Which operators carry a lower bound: 3 electrons in 3 orbitals of the radical cation of formaldoxime

CH₃NO⁺, the radical cation of formaldoxime (SMILES C=NO). Bond lengths in Å: N–O 1.27. We keep 3 electrons in 3 localized ROHF/cc-pVDZ orbitals of the doublet, and freeze the other 20. Filled in the mean field: 1 = σ(N–O). Half filled: 2 = π*(N–O). Empty: 3 = σ*(N–O).

Let a_p and b_p remove an up and a down electron from orbital p, and E_pq = a_p†a_q + b_p†b_q. Then H = Σ h_pq E_pq + ½ Σ (pq|rs) (E_pq E_rs − δ_qr E_ps) is defined by these rounded integrals, with h_pq = h_qp and (pq|rs) = (qp|rs) = (rs|pq). Any others are set to zero. That can drop small repulsion integrals, apart from their mean field, which we add to h. With that and the rounding, this H is only a model of the active space. Energies are in millihartree.
h11 = −2889, h22 = −1832, h33 = −1563, h12 = 22, h13 = −45, h23 = −36
(11|11) = 869, (11|22) = 538, (11|33) = 786, (22|22) = 608, (22|33) = 552, (33|33) = 780
(12|12) = 28, (13|13) = 195, (23|23) = 42
(11|12) = −40, (11|13) = −26, (11|23) = 26, (22|12) = 18, (22|13) = 76, (22|23) = −12, (33|12) = −36, (33|13) = −19, (33|23) = 19
(12|13) = 17, (12|23) = 9, (13|23) = −43

E₀ is the lowest energy of this finite-basis H for 3 electrons with total spin 1/2. ⟨H⟩ is linear in the moments γ_pq = ⟨E_pq⟩ and Γ(pq|rs) = ⟨E_pq E_rs⟩ − δ_qr γ_ps, the spin-free one- and two-electron reduced density matrices (RDMs). As H is real, we can take the state to be real, with γ_pq = γ_qp and Γ(pq|rs) = Γ(rs|pq) = Γ(qp|sr). Minimizing ⟨H⟩ over all values of the moments that meet a chosen set of necessary conditions is a semidefinite program, and gives a lower bound (the variational 2-RDM method, or bootstrap).

Our operators are the excitations E_pq, the triplet excitations M_pq = √6 b_p†a_q, the singlet pairs S_pq = b_q a_p + b_p a_q, the triplet pairs T_pq = √6 a_q a_p, the hole pairs S† and T†, and c_p = √2 a_p and c†. The square roots only clear fractions. Averaging a state over all directions of its spin leaves γ and Γ unchanged, so we always do so, for trial states too. Then γ and Γ determine the averages of our operators' products. Normal ordering gives
⟨M_pq†M_rs⟩ = 3δ_pr γ_qs − Γ(qp|rs) − 2Γ(qs|rp)
⟨S_pq†S_rs⟩ = Γ(pr|qs) + Γ(ps|qr)
For holes, add 2δ_pq w_rs + 2δ_rs w_pq − δ_ps w_rq − δ_rq w_ps to each Γ(pq|rs), where w = δ − γ.

The N-representability conditions that we impose are:
- Sum rules, two for the number of electrons and one for the total spin: R = Σ γ_pp − 3, R_pq = Σ_r Γ(pq|rr) − 2γ_pq and V = Σ Γ(pq|qp) are zero.
- Box bounds: 0 ≤ γ_pp ≤ 2, 0 ≤ Γ(pp|qq) ≤ 4, and any other γ is within ±1 and Γ within ±2.
- ⟨A†A⟩ ≥ 0 for each single operator A above.
- The square O†O has ⟨O†O⟩ ≥ 0 for every real combination O of the operators in a chosen basis, so that their moment matrix ⟨A†B⟩ is positive semidefinite. It has a block for each type of operator, and the constant 1 counts as type E. Complete blocks give the P (S, T), Q (S†, T†) and G (E, M) conditions.

This H is small enough to diagonalize, so we do that first. To make a trial state, we take the main kets of the exact lowest state, and optimize and round their amplitudes. This trial state, which we don't normalize, gives an upper bound. In its kets, pq creates the singlet pair a_p†b_q† + a_q†b_p†, pp creates a_p†b_p†, and a lone p creates a_p†.
ψ = 200|11 2⟩ − 15|33 2⟩ − 5|33 1⟩ − 2|12 3⟩ + 2|22 3⟩ − |13 2⟩
Its energy is U ≈ −5708.988, and its correlation energy, counted from its first ket, is 16.0. The orbitals hold 1.99, 1.00 and 0.01 electrons. By the gap we mean U minus the lower bound, and by a gain or loss a rise or fall of the lower bound. We also use E₀ to judge our progress and decide when to stop.

We start with all 43 operators in the basis. The bound is then −5709.189, and the gap is 0.201. Adding the T1 and T2 conditions as well, ⟨O†O + OO†⟩ ≥ 0 for every cubic O, would leave 0.027. The question is which of our operators the bound needs, if we let the gap grow to a limit of about 5.4. Choices are made before rounding, and ties or very near ties are broken arbitrarily. Gains, losses and computed bounds follow from the rounded gaps, so a very small gain or loss shows as zero. Moments, matrix entries, weights and other diagnostics are each rounded from unrounded values, so they can disagree in the last digits, or show as zero when small. Numbers are computed in floating point unless they are called proved. Proved bounds are rounded outwards, and the windows between them come from the printed numbers, as do percentages. By the minimizer we mean the optimal moments, taken near their analytic centre if they aren't unique.

Leaving aside the smallest blocks:
block | operators | gap without it | gap with no other block
E | 10 | 0.205 | 19.50
M | 9 | 1.516 | 8.24
S | 6 | 2.147 | 350
S† | 6 | 1.199 | 312
T | 3 | 0.201 | 2128
T† | 3 | 0.206 | 1851

The dual solution is a certificate: it writes ⟨H⟩ as the bound plus nonnegative terms, such as weighted squares. A term's slack is its value in ψ, so the slacks add up to the gap and show where the bound, or ψ, falls short. In a tight certificate, an operator's square can therefore have a large weight only if the operator nearly annihilates ψ. A certificate's split into squares isn't unique, so squares that we quote in different places can come from different splits.

These are some of the certificate's main squares:
weight | operator | slack
446 | S13† − 0.22 S11† + 0.09 S12† − 0.07 S22† + … | 0.01
375 | M13 − 0.14 M11 − 0.09 M23 − 0.08 M31 + … | 0.10
215 | S13 − 0.35 S23 + 0.16 S22 + … | 0.001
104 | E11 + E33 − 0.4 E13 − 2 + … | 0.01
42 | M33 + 0.42 M11 − 0.08 M12 + 0.04 M23 + … | 0.04
40 | S33 + 0.22 S22 − 0.1 S23 + 0.07 S11 + … | 0.0002
35 | S22† + 0.47 S12† + … | 0.01
Since S13† puts an electron into the nearly full σ(N–O), it nearly annihilates ψ, and its square averages to only 0.0001 there.
To see why M13 and M31 go together, note that M13|33 2⟩ = −M31|11 2⟩. These kets have amplitudes −15 and 200 in ψ, so they cancel in M13 − 0.075 M31. Its square averages to 0.0025 in ψ, against 0.036 for M13 alone.
Since S13 takes an electron from the nearly empty σ*(N–O), it nearly annihilates ψ, and its square averages to only 0.0006 there.

Losses from leaving out sum rules instead: the R_pp → 0.000; the other R_pq → 0.000; the spin rules → 0.097; all but R → 0.109.

We first remove the whole of blocks E, T, T†, c and c†, which leaves a gap of 0.212. From here we remove one operator at a time. Removing an operator is like adding an infinite ε to its diagonal entry in the moment matrix. As ε grows, the bound falls at the rate Z, the operator's diagonal entry in the certificate's Gram matrix. But Z shrinks as other operators take over, at first over the range r = −Z/(dZ/dε). So Zr is a rough guide to the loss. It is usually too low, and far too low if the others can't take over fully. One extra solve gives Z and r for every operator, from the interior-point solver's Hessian on the central path at a barrier weight of gap/200. The first time, we try every removal by solving again. After that we try the four with the least Zr, five at random, and those that lost least when last tried. We take the one that loses least, and the tables show it with a random sample of the others that we tried.

With 21 operators left, the gap is 0.212. We try 21 removals, and show 8.
operator | Z | r | Zr | loss
M11 | 20 | 0.00058 | 0.012 | 0.016
M12 | 1.5 | 0.012 | 0.018 | 0.037
M21 | 0.034 | 3.1 | 0.11 | 0.211
M32 | 0.24 | 1.5 | 0.36 | 0.549
S11 | 0.27 | 0.043 | 0.012 | 0.026
S13 | 218 | 0.00080 | 0.17 | 0.163
S33 | 47 | 0.00025 | 0.012 | 2.267
S33† | 0.20 | 0.13 | 0.026 | 0.044
We remove M11, which flips the spin in σ(N–O).
The new minimizer has Γ(11|12) = −0.005 (0.000 in ψ; coefficient −80 in ⟨H⟩, counting every term with this moment) and Γ(13|31) = −0.0002 (−0.0008 in ψ; coefficient 195 in ⟨H⟩). For A = M33, B = M11, C = M12 and D = M23,
⟨A†A⟩ = 3γ33 − 3Γ(33|33) = 0.000102
⟨A†B⟩ = −Γ(11|33) − 2Γ(13|31) = −0.000129, ⟨B†B⟩ = 3γ11 − 3Γ(11|11) = 0.00049
⟨A†C⟩ = −Γ(12|33) − 2Γ(13|32) = 0.00019, ⟨B†C⟩ = 3γ12 − 3Γ(11|12) = 0.00207, ⟨C†C⟩ = 3γ22 − 2Γ(11|22) − Γ(12|21) = 0.0164
⟨A†D⟩ = −3Γ(23|33) = −0.00135, ⟨B†D⟩ = −Γ(11|23) − 2Γ(12|31) = 0.00047, ⟨C†D⟩ = −3Γ(12|32) = −0.0004, ⟨D†D⟩ = 3γ33 − 2Γ(22|33) − Γ(23|32) = 0.022
So O = A + 0.5B − 0.07C + 0.05D has ⟨O†O⟩ = −0.000049, against 0.0012 in ψ.

With 20 operators left, the gap is 0.228. We try 9 removals, and show 7.
operator | Z | r | Zr | loss
M12 | 0.68 | 0.018 | 0.012 | 0.023
M33 | 30 | 0.00038 | 0.011 | 0.020
S11 | 0.21 | 0.060 | 0.013 | 0.034
S12 | 0.10 | 0.13 | 0.013 | 0.022
S22 | 27 | 0.00066 | 0.018 | 2.368
S33 | 37 | 0.00036 | 0.013 | 2.287
S33† | 0.050 | 0.45 | 0.023 | 0.343
We remove M33, which flips the spin in σ*(N–O). That makes S33 matter more: its loss rises from 2.287 to 25.24.
The new minimizer has Γ(33|33) = 0.0128 (0.0124 in ψ). For A = M33 and B = M23,
⟨A†A⟩ = 3γ33 − 3Γ(33|33) = 0
⟨A†B⟩ = −3Γ(23|33) = −0.0026, ⟨B†B⟩ = 3γ33 − 2Γ(22|33) − Γ(23|32) = 0.023
So O = A + 0.1B has ⟨O†O⟩ = −0.00029, against 0.00073 in ψ.

With 19 operators left, the gap is 0.248. We try 10 removals, and show 7.
operator | Z | r | Zr | loss
M12 | 0.52 | 0.019 | 0.010 | 0.018
M23 | 3.7 | 0.033 | 0.12 | 0.161
S11 | 0.30 | 0.12 | 0.036 | 0.465
S12 | 0.13 | 0.20 | 0.026 | 0.054
S22 | 27 | 0.00075 | 0.020 | 2.476
S11† | 14 | 0.0021 | 0.029 | 27.47
S33† | 0.088 | 0.32 | 0.028 | 0.389
We remove M12, which moves an electron from π*(N–O) to σ(N–O) and flips its spin.

With 18 operators left, the gap is 0.266. We try 12 removals, and show 6.
operator | Z | r | Zr | loss
M21 | 0.061 | 21 | 1.3 | 0.435
M23 | 4.3 | 0.039 | 0.17 | 0.202
S12 | 0.083 | 0.18 | 0.015 | 0.036
S11† | 14 | 0.0022 | 0.031 | 41.5
S13† | 397 | 0.00069 | 0.27 | 65.4
S22† | 62 | 0.014 | 0.87 | 1.645
We remove S12, which takes a singlet pair from σ(N–O) and π*(N–O). That makes M13 matter more: its loss rises from 1.346 to 8.24.
The new minimizer has Γ(23|33) = 0.0023 (0.0004 in ψ; coefficient 38 in ⟨H⟩) and Γ(23|32) = −0.010 (−0.006 in ψ; coefficient 42 in ⟨H⟩). For A = S33, B = S23, C = S12 and D = S11,
⟨A†A⟩ = 2Γ(33|33) = 0.0258
⟨A†B⟩ = 2Γ(23|33) = 0.0047, ⟨B†B⟩ = Γ(22|33) + Γ(23|32) = 0.0025
⟨A†C⟩ = 2Γ(13|23) = 0.054, ⟨B†C⟩ = Γ(12|23) + Γ(13|22) = −0.020, ⟨C†C⟩ = Γ(11|22) + Γ(12|21) = 1.00
⟨A†D⟩ = 2Γ(13|13) = −0.300, ⟨B†D⟩ = 2Γ(12|13) = −0.026, ⟨C†D⟩ = 2Γ(11|12) = −0.01, ⟨D†D⟩ = 2Γ(11|11) = 3.97
So O = A − 0.8B − 0.1C + 0.07D has ⟨O†O⟩ = −0.0036, against 0.0048 in ψ.

With 17 operators left, the gap is 0.302. We try 11 removals, and show 5.
operator | Z | r | Zr | loss
M13 | 403 | 0.24 | 97 | 8.24
M22 | 0.064 | 164 | 10 | 1.872
M23 | 4.4 | 0.051 | 0.22 | 0.325
S22 | 17 | 0.0014 | 0.024 | 41.8
S11† | 16 | 0.0030 | 0.048 | 52.5
We remove M23, which moves an electron from σ*(N–O) to π*(N–O) and flips its spin. That makes S33† matter more: its loss rises from 0.394 to 1.174.
The new minimizer has Γ(12|33) = 0.0006 (0.0036 in ψ; coefficient −72 in ⟨H⟩) and Γ(13|23) = 0.034 (0.025 in ψ; coefficient −86 in ⟨H⟩). For A = M13, B = M23, C = M31 and D = M32,
⟨A†A⟩ = 3γ33 − 2Γ(11|33) − Γ(13|31) = 0.03861
⟨A†B⟩ = −2Γ(12|33) − Γ(13|32) = −0.0006, ⟨B†B⟩ = 3γ33 − 2Γ(22|33) − Γ(23|32) = 0.0257
⟨A†C⟩ = −3Γ(13|13) = 0.4517, ⟨B†C⟩ = −3Γ(13|23) = −0.102, ⟨C†C⟩ = 3γ11 − 2Γ(11|33) − Γ(13|31) = 5.96
⟨A†D⟩ = −3Γ(13|23) = −0.102, ⟨B†D⟩ = −3Γ(23|23) = 0.001, ⟨C†D⟩ = 3γ12 − 2Γ(12|33) − Γ(13|32) = −0.02, ⟨D†D⟩ = 3γ22 − 2Γ(22|33) − Γ(23|32) = 2.99
So O = A − 0.3B − 0.08C + 0.03D has ⟨O†O⟩ = −0.0011, against 0.0024 in ψ.

With 16 operators left, the gap is 0.627. We try 9 removals, and show 6.
operator | Z | r | Zr | loss
M32 | 0.45 | 46 | 21 | 7.84
S11 | 0.067 | 1.2 | 0.080 | 0.352
S22 | 35 | 0.0010 | 0.035 | 45.2
S11† | 54 | 0.0061 | 0.33 | 236.3
S13† | 312 | 0.00040 | 0.12 | 276.0
S23† | 0.040 | 1.6 | 0.064 | 5.84
We remove S11, which takes a singlet pair from σ(N–O).
The new minimizer has Γ(11|13) = 0.023 (0.000 in ψ; coefficient −52 in ⟨H⟩), Γ(13|33) = 0.0017 (0.0000 in ψ; coefficient −38 in ⟨H⟩), Γ(11|11) = 1.99, Γ(11|33) = 0.0002, Γ(13|13) = −0.154, Γ(13|31) = 0.0002 and Γ(33|33) = 0.0137. For O = S13 − 0.8 S33 − 0.07 S11,
⟨O†O⟩ = [Γ(11|33) + Γ(13|31)] + 1.28Γ(33|33) + 0.0098Γ(11|11) − 3.2Γ(13|33) − 0.28Γ(11|13) + 0.224Γ(13|13) = 0.0004 + 0.0175 + 0.0195 − 0.0054 − 0.0064 − 0.0345 = −0.0089, against 0.0026 in ψ.

With 15 operators left, the gap is 0.979. We try 12 removals, and show 8.
operator | Z | r | Zr | loss
M21 | 0.070 | 10 | 0.70 | 0.616
M22 | 0.068 | 35 | 2.4 | 1.573
M31 | 2.3 | 12 | 28 | 9.87
M32 | 0.45 | 47 | 21 | 8.75
S22 | 32 | 0.0047 | 0.15 | 45.6
S33 | 7.5 | 0.11 | 0.83 | 72.0
S23† | 0.037 | 2.9 | 0.11 | 6.39
S33† | 0.35 | 0.86 | 0.30 | 0.943
We remove M21, which moves an electron from σ(N–O) to π*(N–O) and flips its spin.
The new minimizer has Γ(12|13) = −0.034 (−0.010 in ψ; coefficient 34 in ⟨H⟩) and Γ(13|23) = 0.040 (0.025 in ψ; coefficient −86 in ⟨H⟩). For A = M13, B = M31, C = M32 and D = M21,
⟨A†A⟩ = 3γ33 − 2Γ(11|33) − Γ(13|31) = 0.0414
⟨A†B⟩ = −3Γ(13|13) = 0.460, ⟨B†B⟩ = 3γ11 − 2Γ(11|33) − Γ(13|31) = 5.96
⟨A†C⟩ = −3Γ(13|23) = −0.121, ⟨B†C⟩ = 3γ12 − 2Γ(12|33) − Γ(13|32) = 0.01, ⟨C†C⟩ = 3γ22 − 2Γ(22|33) − Γ(23|32) = 2.98
⟨A†D⟩ = −3Γ(12|13) = 0.103, ⟨B†D⟩ = −2Γ(11|23) − Γ(12|31) = 0.05, ⟨C†D⟩ = −3Γ(12|32) = 0.00, ⟨D†D⟩ = 3γ11 − 2Γ(11|22) − Γ(12|21) = 2.98
So O = A − 0.08B + 0.04C − 0.03D has ⟨O†O⟩ = −0.0023, against 0.0023 in ψ.

With 14 operators left, the gap is 1.595. We try 11 removals, and show 6.
operator | Z | r | Zr | loss
M13 | 323 | 0.066 | 21 | 9.84
M22 | 0.10 | 74 | 7.4 | 1.67
M32 | 0.54 | 32 | 17 | 8.41
S33 | 8.5 | 0.10 | 0.85 | 71.9
S23† | 0.52 | 3.3 | 1.7 | 75.0
S33† | 0.89 | 1.2 | 1.1 | 2.68
We remove M22, which flips the spin in π*(N–O). That makes S33† matter more: its loss rises from 2.68 to 13.31.
The new minimizer has Γ(12|23) = −0.11 (−0.02 in ψ; coefficient 18 in ⟨H⟩). For A = M13, B = M31 and C = M22,
⟨A†A⟩ = 3γ33 − 2Γ(11|33) − Γ(13|31) = 0.0452
⟨A†B⟩ = −3Γ(13|13) = 0.486, ⟨B†B⟩ = 3γ11 − 2Γ(11|33) − Γ(13|31) = 5.95
⟨A†C⟩ = −2Γ(12|23) − Γ(13|22) = 0.208, ⟨B†C⟩ = −2Γ(12|23) − Γ(13|22) = 0.21, ⟨C†C⟩ = 3γ22 − 3Γ(22|22) = 3.00
So O = A − 0.08B − 0.06C has ⟨O†O⟩ = −0.0066, against 0.010 in ψ.

Every removal that we try now would take the gap past our limit, so we stop. A check of all the removals shows that the cheapest, of M32, would raise it to 10.09. We end with these 13 operators, for which the bound is −5712.26 and the gap is 3.27:
Complete blocks: S†
Block M: M13, M31, M32
Block S: all but S11 and S12

Losses don't add. Two operators that can stand in for each other lose more together than the sum, and two that need each other lose less. We try a random 40 of the 65 pairs that share an orbital or a block. These are the three that lose most relative to the sum, the two that lose least, and three more at random:
A | B | without A | without B | without both
M13 | M31 | 8.17 | 7.62 | 8.17
M13 | S33† | 8.17 | 13.31 | 553
M31 | M32 | 7.62 | 6.82 | 8.17
M31 | S33 | 7.62 | 189.9 | 206.1
M31 | S12† | 7.62 | 338 | 353
M32 | S33† | 6.82 | 13.31 | 183.7
S22 | S22† | 47.2 | 103.4 | 308
S33 | S33† | 189.9 | 13.31 | 471

For comparison, a greedy search upwards from an empty basis picks these, with the gap after each: S11, S13, S23 and S33 → 1137; S12 → 686; S22 → 350; M11, M12 and M13 → 27.23; M33 → 13.21; M31 → 7.72; M21 → 5.13; M32 → 3.57.

For a proof in whole numbers, we take the conditions that we chose, and leave out operators or split blocks wherever that loses little. We then search for whole numbers near their sum-of-squares certificate for 10⟨H⟩, by lattice reduction and simulated annealing, having found nothing good enough for 2⟨H⟩ or 4⟨H⟩. Each Gram matrix Z below is given by its lower triangle. It is positive semidefinite, since in Gaussian elimination every pivot is positive, and so Σ Z_AB ⟨A†B⟩ ≥ 0.

M13: 3062
M31: −253 21
M32: 122 −10 5
Pivots: 3062, 0.10, 0.07

S13: 3246
S23: −410 992
S22: −381 −105 502
S33: −405 45 96 59
Pivots: 3246, 940, 432, 3.2

S13†: 2373
S11†: −465 1346
S12†: 170 −230 866
S22†: 426 70 60 577
S23†: −30 85 90 0 19
S33†: −25 108 −32 9 5 9
Pivots: 2373, 1255, 823, 478, 0.09, 0.02

Single squares, with |O|² = O†O: 712|M11|²
Sum rules: −14278 R + 4082 R11 + 120 R12 + 1340 R13 + 432 R22 + 180 R23 + 4055 R33 − 293 V
Subtract the averages of all these from 10⟨H⟩. For example, these coefficients of 10⟨H⟩ split as follows:
Γ(12|13): 340 = 340 (S†)
Γ(12|21): 280 = 866 (S†) − 586 (sum rules)
Γ(12|23): 180 = 180 (S†)
Γ(12|33): −720 = 40 (M) − 820 (S) − 60 (S†) + 120 (sum rules)
Γ(13|13): 1950 = 1518 (M) + 432 (S†)
Γ(13|23): −860 = −732 (M) − 128 (S†)
The remainder is −57078 − 24γ11 + 270Γ(11|33) + 743Γ(22|22) + 32Γ(22|33) + 2Γ(33|33), which by the box bounds is at least −57126.
So E₀ ≥ −57126/10. The computed bound was −5712.26, so this shorter proof gives up 0.34.

With the trial state, we have proved −5712.60 ≤ E₀ ≤ −5708.98, a window of 3.62, or 23% of ψ's correlation energy. Our earlier diagonalization gave E₀ ≈ −5709.02, so the lower bound is off by 3.58 and the upper by 0.04.